Magnetization steps of spins 1/2 on an icosahedron

All 12 sites have spin s = 1/2. H = Σ J Sᵢ·Sⱼ over 30 bonds:
J = 1 on the path 1–2–…–12, 1–3, 1–6, 1–10, 1–12, 2–4, 2–9, 2–10, 3–5, 3–6, 4–8, 4–9, 5–7, 5–8, 6–12, 7–11, 7–12, 8–11, 9–11, 10–12
Bound the lowest energy E(S) of each total spin. With M the total Sᶻ, which M are provably the ground state's in H − hM?

Bounds on E(S) are rounded outwards (lower ones down, upper ones up), and the largest ε is rounded up. Gaps, steps and percentages come from the printed numbers.

The polarized state has E(6) = 30×0.25 = 7.5. A magnon Σ uᵢS⁻ᵢ lowers this by ε if εuᵢ = Σⱼ J sⱼ(uᵢ − uⱼ). Here Σⱼ J sⱼ is 2.5 on every site, which leads to ε(ε − 3)⁵(ε² − 5ε + 5)³ = 0. The largest ε is the top root of ε² − 5ε + 5, just under 3.6181 (3-fold). Magnons are bosons whose hard cores and SᶻSᶻ repulsion (J > 0) only raise the energy, so E(6 − k) ≥ 7.5 − 3.6181k, and ε is the saturation field.

For S = 3, split H − 3.75M into solvable pieces and their symmetry images, whose minima add up to a lower bound. S(A) sums the spins on the sites A. M′ is a piece's own M:
  0.25 S(1,2,3)² − 0.75M′ is least at spin 1/2: 0.25×0.75 − 0.75×(1/2) = −0.1875 [20 images]
Bonds in several pieces get their full J: 2×0.5 = 1 on 1–2 (and bonds equivalent by symmetry). The pieces' fields total 5×0.75 = 3.75 on every site. Subtract the squares' s(s+1) terms, 11.25. The sum is −20×0.1875 − 11.25 = −15, so at M = S, E(S) ≥ −15 + 3.75S.

A moment bound minimizes ⟨H⟩ requiring only ⟨O†O⟩ ≥ 0 for spin polynomials O of a given degree (at degree 3, scalars and vectors on connected sites), and that S² acts as S(S+1) in the moments used. From degree 2 it also uses two facts about a sector's lowest state: ⟨[H, Sᵢ·Sⱼ×Sₖ]⟩ = 0, and ⟨[O, [H, O]]⟩ ≥ 0 for O = Σ c Sᵢ·Sⱼ. At S = 3 the sizes are 3 (<0.1 s), 27 (<0.1 s) and 159 (0.2 s) moments. Certified bounds on E(S), with the pieces retuned for each S:
S | multiplets | magnons ≥ | pieces ≥ | degree 1 ≥ | degree 2 ≥ | degree 3 ≥ | trial ≤
5 | 11 | 3.881 | 3.750 | −1.018 | 3.671 | 3.881 | 3.882
4 | 54 | 0.263 | 0.000 | −4.033 | 0.282 | 0.519 | 0.666
3 | 154 | −3.355 | −3.750 | −6.445 | −2.393 | −2.292 | −1.966
2 | 275 | −6.973 | −7.500 | −8.254 | −4.393 | −4.277 | −3.919
1 | 297 | −10.591 | −7.500 | −9.460 | −5.724 | −5.595 | −5.288
0 | 132 | −14.209 | −7.500 | −10.063 | −6.356 | −6.212 | −6.187

Relative to the spectrum's width, about 7.5 + 6.187 = 13.687, the worst gaps to the trial energies are 59% for magnons (at S = 0), 26% for pieces (at S = 2), 36% for degree 1 (at S = 5), 3.5% for degree 2 (at S = 2) and 2.6% for degree 3 (at S = 2).

M = S is lowest wherever its trial energy − hS is below the lower bound − hS′ of every other spin S′. That proves these steps below saturation:
  M = 0 between h = 0 and −5.595 + 6.187 = 0.592
  M = 1 between h = −5.288 + 6.212 = 0.924 and −4.277 + 5.288 = 1.011
  M = 3 between h = −1.966 + 4.277 = 2.311 and 0.519 + 1.966 = 2.485
  M = 4 between h = 0.666 + 2.292 = 2.958 and 3.881 − 0.666 = 3.215
  M = 5 between h = 3.882 − 0.519 = 3.363 and 7.5 − 3.882 = 3.618
The widest of these, at M = 0, spans 16% of the saturation field. The table leaves M = 2 undecided.